Testing the correlations of five spins 3/2

Let Cᵢⱼ = 4⟨Sᵢ·Sⱼ⟩, with ħ = 1. Does any state have these values?
  (a) C₁₂ = −8.1, C₁₃ = −2.7, C₁₄ = −9, C₁₅ = 1.8, C₂₃ = 1.2, C₂₄ = 8.1, C₂₅ = −2.7, C₃₄ = 2.7, C₃₅ = −8.1, C₄₅ = −1.8
  (b) C₁₂ = 4.3, C₁₃ = −9.3, C₁₄ = −7.8, C₁₅ = −11.8, C₂₃ = −9.3, C₂₄ = −9.8, C₂₅ = −6.3, C₃₄ = 1.8, C₃₅ = 2.8, C₄₅ = 6.3
  (c) C₁₂ = −11, C₁₃ = −3, C₁₄ = 0, C₁₅ = −2, C₂₃ = −3, C₂₄ = −3.3, C₂₅ = 1.8, C₃₄ = −1.5, C₃₅ = −12, C₄₅ = −2.3

(a) Each lies in a pair's range, [−15, 9]. The total spin S of a group fixes Σ Sᵢ·Sⱼ over its pairs at [S(S+1) − Σ s(s+1)]/2, and two groups with largest spins a ≥ b have a scalar product of at least −b(a + 1). So sums of C have floors, which the tables test on each group of sites.

For three sites, the sum over all pairs is at least 4·(3/4 − 3·(15/4))/2, at S = 1/2. The sum from each site in turn to the rest, such as C₁₂ + C₁₃, is at least 4·(−3/2)·4.
sites | all pairs ≥ −21 | each site with the rest ≥ −24
1 2 3 | −9.6 | −10.8, −6.9, −1.5
1 2 4 | −9 | −17.1, 0, −0.9
1 2 5 | −9 | −6.3, −10.8, −0.9
1 3 4 | −9 | −11.7, 0, −6.3
1 3 5 | −9 | −0.9, −10.8, −6.3
1 4 5 | −9 | −7.2, −10.8, 0
2 3 4 | 12 | 9.3, 3.9, 10.8
2 3 5 | −9.6 | −1.5, −6.9, −10.8
2 4 5 | 3.6 | 5.4, 6.3, −4.5
3 4 5 | −7.2 | −5.4, 0.9, −9.9

For four sites, the sum over all pairs is at least 4·(0 − 4·(15/4))/2, at S = 0. The sum from each site in turn to the rest, such as C₁₂ + C₁₃ + C₁₄, is at least 4·(−3/2)·(11/2). The three ways of splitting them into two pairs give sums such as C₁₃ + C₁₄ + C₂₃ + C₂₄, of at least 4·(−3)·4.
sites | all pairs ≥ −30 | each site with the rest ≥ −33 | two against two ≥ −48
1 2 3 4 | −7.8 | −19.8, 1.2, 1.2, 1.8 | −2.4, −13.2, 0
1 2 3 5 | −18.6 | −9, −9.6, −9.6, −9 | −2.4, −13.2, −21.6
1 2 4 5 | −11.7 | −15.3, −2.7, −2.7, −2.7 | −1.8, 0, −21.6
1 3 4 5 | −17.1 | −9.9, −8.1, −8.1, −8.1 | −12.6, 0, −21.6
2 3 4 5 | −0.6 | 6.6, −4.2, 9, −12.6 | 0, −0.6, −0.6

For five sites, the sum over all pairs is at least 4·(3/4 − 5·(15/4))/2, at S = 1/2. The sum from each site in turn to the rest, such as C₁₂ + C₁₃ + C₁₄ + C₁₅, is at least 4·(−3/2)·7.
sites | all pairs ≥ −36 | each site with the rest ≥ −42
1 2 3 4 5 | −18.6 | −18, −1.5, −6.9, 0, −10.8

All pass, which alone proves nothing. They belong to the mixture of 60% ↓₁↑₂↑₃↑₄↓₅, 30% ↓₁↑₂↓₃↑₄↑₅ and 10% (2,3)↓₁↑₄↑₅, where (i,j) is a singlet and an arrow a fully polarized spin.

(b) Each lies in a pair's range, [−15, 9].

sites | all pairs ≥ −21 | each site with the rest ≥ −24
1 2 3 | −14.3 | −5, −5, −18.6
1 2 4 | −13.3 | −3.5, −5.5, −17.6
1 2 5 | −13.8 | −7.5, −2, −18.1
1 3 4 | −15.3 | −17.1, −7.5, −6
1 3 5 | −18.3 | −21.1, −6.5, −9
1 4 5 | −13.3 | −19.6, −1.5, −5.5
2 3 4 | −17.3 | −19.1, −7.5, −8
2 3 5 | −12.8 | −15.6, −6.5, −3.5
2 4 5 | −9.8 | −16.1, −3.5, 0
3 4 5 | 10.9 | 4.6, 8.1, 9.1

sites | all pairs ≥ −30 | each site with the rest ≥ −33 | two against two ≥ −48
1 2 3 4 | −30.1 | −12.8, −14.8, −16.8, −15.8 | −36.2, −11, −13
1 2 3 5 | −29.6 | −16.8, −11.3, −15.8, −15.3 | −36.7, −14, −8.5
1 2 4 5 | −25.1 | −15.3, −11.8, −11.3, −11.8 | −35.7, −11, −3.5
1 3 4 5 | −18 | −28.9, −4.7, 0.3, −2.7 | −15, −13, −8
2 3 4 5 | −14.5 | −25.4, −4.7, −1.7, 2.8 | −11.5, −7.5, −10

So no state has them: C₁₂ + C₁₃ + C₁₄ + C₂₃ + C₂₄ + C₃₄ = 4.3 − 9.3 − 7.8 − 9.3 − 9.8 + 1.8 = −30.1 is 0.33% beyond its floor.

(c) Each lies in a pair's range, [−15, 9].

sites | all pairs ≥ −21 | each site with the rest ≥ −24
1 2 3 | −17 | −14, −14, −6
1 2 4 | −14.3 | −11, −14.3, −3.3
1 2 5 | −11.2 | −13, −9.2, −0.2
1 3 4 | −4.5 | −3, −4.5, −1.5
1 3 5 | −17 | −5, −15, −14
1 4 5 | −4.3 | −2, −2.3, −4.3
2 3 4 | −7.8 | −6.3, −4.5, −4.8
2 3 5 | −13.2 | −1.2, −15, −10.2
2 4 5 | −3.8 | −1.5, −5.6, −0.5
3 4 5 | −15.8 | −13.5, −3.8, −14.3

sites | all pairs ≥ −30 | each site with the rest ≥ −33 | two against two ≥ −48
1 2 3 4 | −21.8 | −14, −17.3, −7.5, −4.8 | −9.3, −15.5, −18.8
1 2 3 5 | −29.2 | −16, −12.2, −18, −12.2 | −6.2, −28, −24.2
1 2 4 5 | −16.8 | −13, −12.5, −5.6, −2.5 | −3.5, −18.6, −11.5
1 3 4 5 | −20.8 | −5, −16.5, −3.8, −16.3 | −15.5, −8.8, −17.3
2 3 4 5 | −20.3 | −4.5, −16.5, −7.1, −12.5 | −15, −5, −20.6

For five sites, the sum over all pairs is at least 4·(3/4 − 5·(15/4))/2, at S = 1/2. The sum from each site in turn to the rest, such as C₁₂ + C₁₃ + C₁₄ + C₁₅, is at least 4·(−3/2)·7.
sites | all pairs ≥ −36 | each site with the rest ≥ −42
1 2 3 4 5 | −36.3 | −16, −15.5, −19.5, −7.1, −14.5

So no state has them: C₁₂ + C₁₃ + C₁₄ + C₁₅ + C₂₃ + C₂₄ + C₂₅ + C₃₄ + C₃₅ + C₄₅ = −11 − 3 − 2 − 3 − 3.3 + 1.8 − 1.5 − 12 − 2.3 = −36.3 is 0.83% beyond its floor.